Confining the equilibrium size of ¹Ag in two electrons on charges 1, 1/3, 1 and 1/3 (60° rhombus)

Two electrons move in the continuum around fixed point charges: X(1), X(2), X(3) and X(4) go round a rhombus of side R, whose angle at X(1) is 60°. In atomic units Ĥ = h₁ + h₂ + 1/r₁₂ + C/R, with h = −∇²/2 − 1/r_X(1) − (1/3)/r_X(2) − 1/r_X(3) − (1/3)/r_X(4). Here C/R is the centres' exact repulsion, so C is (1/9)/1 + 4·(1/3)/1 + 1/1.732 ≈ 2.022. The point group is D2h, with X(1) at (0.87, 0, 0)R, X(2) at (0, 0.50, 0)R, X(3) at (−0.87, 0, 0)R and X(4) at (0, −0.50, 0)R. E(R) is the lowest level in ¹Ag (totally symmetric). Where is its minimum, with the shape held fixed?

Bounds are rounded outwards (lower ones down, upper ones up), C is rounded down in the bound for small R, and each chord's constant term comes from its rounded slope. Gaps and percentages come from the printed numbers, and the gaps are rounded up.

At each size, h is replaced by certified lower bounds on its levels, and 1/r₁₂ by the smaller (Q r₁₂ Q)⁻¹ on a set Q of orbital pairs. That is Bazley's lower bound on E, and it also gives a ρ below the next level. A normalized ψ of K correlated Gaussians gives the upper bound λ, with residual r = (Ĥ − λ)ψ. For a shift c that makes Ĥ + c positive, (Ĥ − E)(Ĥ − ρ)/(Ĥ + c) ≥ 0. This weighted form of Temple's inequality puts E within the gap μ(ρ + c)/(ρ − λ) of λ, for a certified μ ≥ ⟨r|(Ĥ + c)⁻¹|r⟩, rounded up far enough to cover the rounding of λ. An uncertified scan with a small basis locates the well and guides the choice of sizes. At R = 1.6, where ρ = −0.467 and c = 3.077:

K | λ | weighted gap
8 | −1.0250 | 0.00827·2.61/0.5580 ≤ 0.0387
16 | −1.02806 | 0.00155·2.61/0.56106 ≤ 0.00722
32 | −1.02859 | 0.000227·2.61/0.56159 ≤ 0.00106
64 | −1.0286682 | 1.98×10⁻⁵·2.61/0.5616682 ≤ 0.0000921
128 | −1.0286745 | 2.44×10⁻⁶·2.61/0.5616745 ≤ 0.0000114
256 | −1.02867535 | 2.69×10⁻⁷·2.61/0.56167535 ≤ 0.00000125

The well's lowest upper bound is U = −1.02867535, at R = 1.6. Other sizes, each with its own c, can do with fewer Gaussians where they lie well above that:

R | Bazley | ρ | K | λ | weighted gap | best lower bound L | seconds
0.75 | −0.7116 | 0.262 | 8 | −0.6717 | 0.00831·4.567/0.9337 ≤ 0.0407 | −0.7116 | 7.4
1.27 | −1.0287 | −0.312 | 32 | −1.007236 | 0.000224·2.997/0.695236 ≤ 0.000966 | −1.008202 | 8.7
1.49 | −1.0434 | −0.397 | 64 | −1.0268850 | 2.00×10⁻⁵·2.727/0.6298850 ≤ 0.0000866 | −1.0269716 | 15
1.565 | −1.0443 | −0.458 | 128 | −1.02849581 | 1.84×10⁻⁶·2.631/0.57049581 ≤ 0.00000849 | −1.02850430 | 33
1.59 | −1.0441 | −0.464 | 256 | −1.02865659 | 2.77×10⁻⁷·2.625/0.56465659 ≤ 0.00000129 | −1.02865788 | 110
1.5975 | −1.0439 | −0.466 | 256 | −1.02867299 | 2.56×10⁻⁷·2.609/0.56267299 ≤ 0.00000119 | −1.02867418 | 110
1.6 | −1.0439 | −0.467 | 256 | −1.02867535 | 2.69×10⁻⁷·2.61/0.56167535 ≤ 0.00000125 | −1.02867660 | 130
1.608 | −1.0437 | −0.468 | 256 | −1.02867274 | 2.56×10⁻⁷·2.615/0.56067274 ≤ 0.00000120 | −1.02867394 | 110
1.616 | −1.0435 | −0.469 | 256 | −1.02865500 | 2.65×10⁻⁷·2.6/0.55965500 ≤ 0.00000124 | −1.02865624 | 120
1.64 | −1.0431 | −0.475 | 128 | −1.02851529 | 1.70×10⁻⁶·2.593/0.55351529 ≤ 0.00000797 | −1.02852326 | 38
1.71 | −1.0405 | −0.487 | 64 | −1.027460 | 2.20×10⁻⁵·2.551/0.540460 ≤ 0.000104 | −1.027564 | 11
1.9 | −1.0317 | −0.547 | 64 | −1.021391 | 2.18×10⁻⁵·2.449/0.474391 ≤ 0.000113 | −1.021504 | 11
2.4 | −1.0059 | −0.675 | 32 | −1.00009 | 0.000221·2.303/0.32509 ≤ 0.00157 | −1.00166 | 6.8
3.4 | −0.9835 | −0.720 | 8 | −0.9786 | 0.00367·2.346/0.2586 ≤ 0.0333 | −0.9835 | 5.1
3.7 | −0.9812 | −0.716 | 8 | −0.9782 | 0.00242·2.378/0.2622 ≤ 0.0220 | −0.9812 | 6.1
4 | −0.9803 | −0.710 | 32 | −0.979150 | 4.71×10⁻⁵·2.405/0.269150 ≤ 0.000421 | −0.979571 | 10
4.3 | −0.9806 | −0.704 | 8 | −0.9785 | 0.00157·2.426/0.2745 ≤ 0.0139 | −0.9806 | 6.9
5 | −0.9822 | −0.692 | 8 | −0.97993 | 0.00102·2.504/0.28793 ≤ 0.00888 | −0.9822 | 6.1
6 | −0.9836 | −0.678 | 8 | −0.98239 | 0.000770·2.586/0.30439 ≤ 0.00655 | −0.9836 | 5.7

Scaling lengths by R turns R²Ĥ into a kinetic energy plus R times a fixed potential, so R²E is concave and lies above its chords. Between sizes a and b, R²(E − U) is therefore at least its own chord less |U|(R − a)(b − R). Give each size with L > U the reach w = R√((L − U)/|U|), rounded down. By Cauchy–Schwarz, E stays above U between two sizes whose reaches add up to more than the step between them:

R | L − U | w | w + next w, against the step
0.75 | 0.31707535 | 0.416 | 0.595 > 0.52
1.27 | 0.02047335 | 0.179 | 0.2396 > 0.22
1.49 | 0.00170375 | 0.0606 | 0.0807 > 0.075
1.565 | 0.00017105 | 0.0201 | 0.02665 > 0.025
1.59 | 0.00001747 | 0.00655 | 0.00825 > 0.0075
1.5975 | 0.00000117 | 0.0017 | —
1.6 | −0.00000125 | no reach | —
1.608 | 0.00000141 | 0.00188 | 0.00884 > 0.008
1.616 | 0.00001911 | 0.00696 | 0.02686 > 0.024
1.64 | 0.00015209 | 0.0199 | 0.0761 > 0.07
1.71 | 0.00111135 | 0.0562 | 0.2142 > 0.19
1.9 | 0.00717135 | 0.158 | 0.546 > 0.5
2.4 | 0.02701535 | 0.388 | 1.1 > 1
3.4 | 0.04517535 | 0.712 | 1.506 > 0.3
3.7 | 0.04747535 | 0.794 | 1.667 > 0.3
4 | 0.04910435 | 0.873 | 1.802 > 0.3
4.3 | 0.04807535 | 0.929 | 1.989 > 0.7
5 | 0.04647535 | 1.06 | 2.31 > 1
6 | 0.04507535 | 1.25 | —

For small R, uniting the centres and dropping the electrons' repulsion (1s², charge 8/3) gives E ≥ −64/9 + 2.0217/R, which is at least −0.38 up to R = 0.3. Its reach there is 0.238, and 0.654 > 0.45 joins it to R = 0.75. Over R ≤ 6, then, E is lowest between R = 1.5975 and 1.608 (±0.33%), which proves a local minimum. The chords there, rounded down to R²E ≥ 2.63324995 − 3.29166378R and 2.64520358 − 3.29913480R, keep E above −1.0286767 and −1.0286818, so that minimum is in [−1.0286818, −1.02867535]. E is at least −0.979571 at R = 4 and down to −0.98239 or less at 6, so a barrier separates the well from the latter size. Scaling a trial function of kinetic energy T from its own size a gives E(R) ≤ T(a/R)² + (λ − T)(a/R). That is weakest between R = 2.4 and 3.4, where T = 0.9097 and 0.9627, and keeps E below −0.955 all the way. So the barrier is between 0.04910435 and 0.0736818 high. The minimum is between 0.02867535 and 0.0286818 below separated centres with one 1s electron on a charge 1 and one 1s electron on another charge 1 (−1/2 − 1/2 = −1), a depth known to ±0.011%. Other ways of breaking up, or of changing shape, may lie lower. Bazley's bounds alone first exceed U at R = 0.75 and 2.4, going outwards.